Intermediate Hamiltonians for the isochrone potential

In the continuum in three dimensions, H = −½∇² + V(r) (ħ = 1, unit mass), with V(r) = −100/(1 + √(1 + r²)). Bound the lowest level E with ℓ = 0 and with ℓ = 1, by splitting off a solvable Coulomb Hamiltonian H₀ and projecting the rest on N functions. Errors, in brackets, are relative to the binding energy.

Bounds are rounded outwards (lower ones down, upper ones up), and the Sturmians' κ and Z in the safe direction. Errors come from the printed numbers.

Write H = H₀ + W with W > 0. By Cauchy–Schwarz, W ≥ Σ|i⟩(B⁻¹)ᵢⱼ⟨j| for any N functions, where Bᵢⱼ = ⟨i|1/W|j⟩. Bazley takes H₀'s lowest eigenstates, so the levels are bounded below by those of an N×N matrix, but capped at the first level of H₀ that is left out. Ritz's upper bound uses ⟨i|W|j⟩ in place of B⁻¹. Integrals and eigenvalues are enclosed in interval arithmetic, and errors are measured from the middle of a validated node count's interval. The tables give that matrix's lowest eigenvalue, the cap, and the resulting bounds.

For ℓ = 0, −43.3152 < E < −43.3151, and the next level is between −36.24 and −36.23. The base potential −105/r leaves W = 105/r − 100/(1 + √(1 + r²)). H₀'s levels begin −5512.5, −11025/8 and −612.5, and its first two reduced radial functions are r e^(−105r) and (1 − 105r/2)r e^(−105r/2). In the first, ⟨1/W⟩ ≈ 0.0001373024, whose inverse 7283.19 replaces ⟨W⟩ ≈ 10975.0. For N = 2, with normalized functions, B ≈ [[0.0001373024, −0.00005192931], [−0.00005192931, 0.0005621063]] and B⁻¹ ≈ [[7546.89, 697.207], [697.207, 1843.43]].
N | matrix's lowest | cap | lower | Ritz | lower, next level
1 | 1770.7 | −11025/8 | −1379 (3080%) | 5463 (12700%) | −1379 (3710%)
2 | 200.3 | −612.5 | −613 (1320%) | 296 (783%) | −613 (1590%)
3 | 18.24 | −11025/32 | −345 (696%) | 34.8 (180%) | −345 (852%)
4 | −23.60 | −220.5 | −221 (410%) | −19.0 (56%) | −221 (510%)
6 | −41.56 | −112.5 | −112.5 (160%) | −40.9 (5.6%) | −112.5 (210%)
The cap sets the lower bound on E at N = 1, 2, 3, 4 and 6.

Bound Coulomb states are not complete, but the Sturmians Sₙ, which are r e^(−κr) times Laguerre polynomials orthonormal in the weight 1/r, are. With a base −Z/r, they make H₀ + ½κ² diagonal, with entries κ(n + 1) − Z for n = 0, 1, …. Projecting W on Sₙ/r then proves E ≥ −½κ² if that diagonal plus B⁻¹ is positive, and no omitted entry is negative. Any Z ≥ 100 keeps W positive, and Z is taken about as large as the omitted entries allow. The Ritz column uses its own κ, at which −½κ² is its result. For N = 1, κ = 52.5 and Z = 105 give the entries −52.5 and 0, and B⁻¹ ≈ 104.043 lifts the first to 52. For N = 2, κ = 35 and Z = 105 give the entries −70, −35 and 0. Then B ≈ [[0.00965602, −0.0000953397], [−0.0000953397, 0.00979345]], and the sum [[33.5723, 1.00828], [1.00828, 67.1189]] has determinant 2300.
N | κ | Z | lower | Sturmian Ritz | time
1 | 52.5 | 105 | −1379 (3080%) | −24.6 (43%) | 50 ms
2 | 35 | 105 | −613 (1320%) | −36.5 (16%) | 0.2 s
3 | 26.3 | 105 | −346 (699%) | −40.9 (5.6%) | 0.3 s
4 | 21 | 105 | −221 (410%) | −42.66 (1.5%) | 0.6 s
6 | 15 | 105 | −112.5 (160%) | −43.298 (0.040%) | 0.8 s
From below, these Sturmians don't beat the best result with six bound states.

For ℓ = 1, −39.3611 < E < −39.3610, and the next level is between −33.20 and −33.19. With the base −105/r, H₀'s levels begin −11025/8, −612.5 and −11025/32, and its first two reduced radial functions are r²e^(−105r/2) and (1 − 35r/2)r²e^(−35r). In the first, ⟨1/W⟩ ≈ 0.000466245, whose inverse 2144.80 replaces ⟨W⟩ ≈ 2706.28. For N = 2, with normalized functions, B ≈ [[0.0004662449, −0.0001715706], [−0.0001715706, 0.001213037]] and B⁻¹ ≈ [[2262.56, 320.013], [320.013, 869.639]].
N | matrix's lowest | cap | lower | Ritz | lower, next level
1 | 766.7 | −612.5 | −613 (1460%) | 1329 (3480%) | −613 (1750%)
2 | 122.7 | −11025/32 | −345 (777%) | 168 (527%) | −345 (939%)
3 | 10.50 | −220.5 | −221 (461%) | 21.4 (154%) | −221 (566%)
4 | −22.11 | −1225/8 | −154 (291%) | −18.3 (54%) | −154 (364%)
6 | −37.95 | −11025/128 | −86.2 (119%) | −37.4 (5.0%) | −86.2 (160%)
The cap sets the lower bound on E at N = 1, 2, 3, 4 and 6.

With Sturmians, the entries are κ(n + 2) − Z. For N = 1, κ = 35 and Z = 105 give the entries −35 and 0, and B⁻¹ ≈ 102.127 lifts the first to 67. For N = 2, κ = 26.3 and Z = 105 give the entries −52.4, −26.1 and 0.2. Then B ≈ [[0.009884148, −0.0001877938], [−0.0001877938, 0.01007943]], and the sum [[48.8079, 1.88564], [1.88564, 73.1471]] has determinant 3600.
N | κ | Z | lower | Sturmian Ritz | time
1 | 35 | 105 | −613 (1460%) | −24.0 (39%) | 60 ms
2 | 26.3 | 105 | −346 (779%) | −33.3 (15%) | 0.2 s
3 | 21 | 105 | −221 (461%) | −37.2 (5.5%) | 0.3 s
4 | 17.5 | 105 | −154 (291%) | −38.75 (1.6%) | 0.4 s
6 | 13.13 | 105 | −86.2 (119%) | −39.348 (0.033%) | 0.7 s
From below, these Sturmians don't beat the best result with six bound states.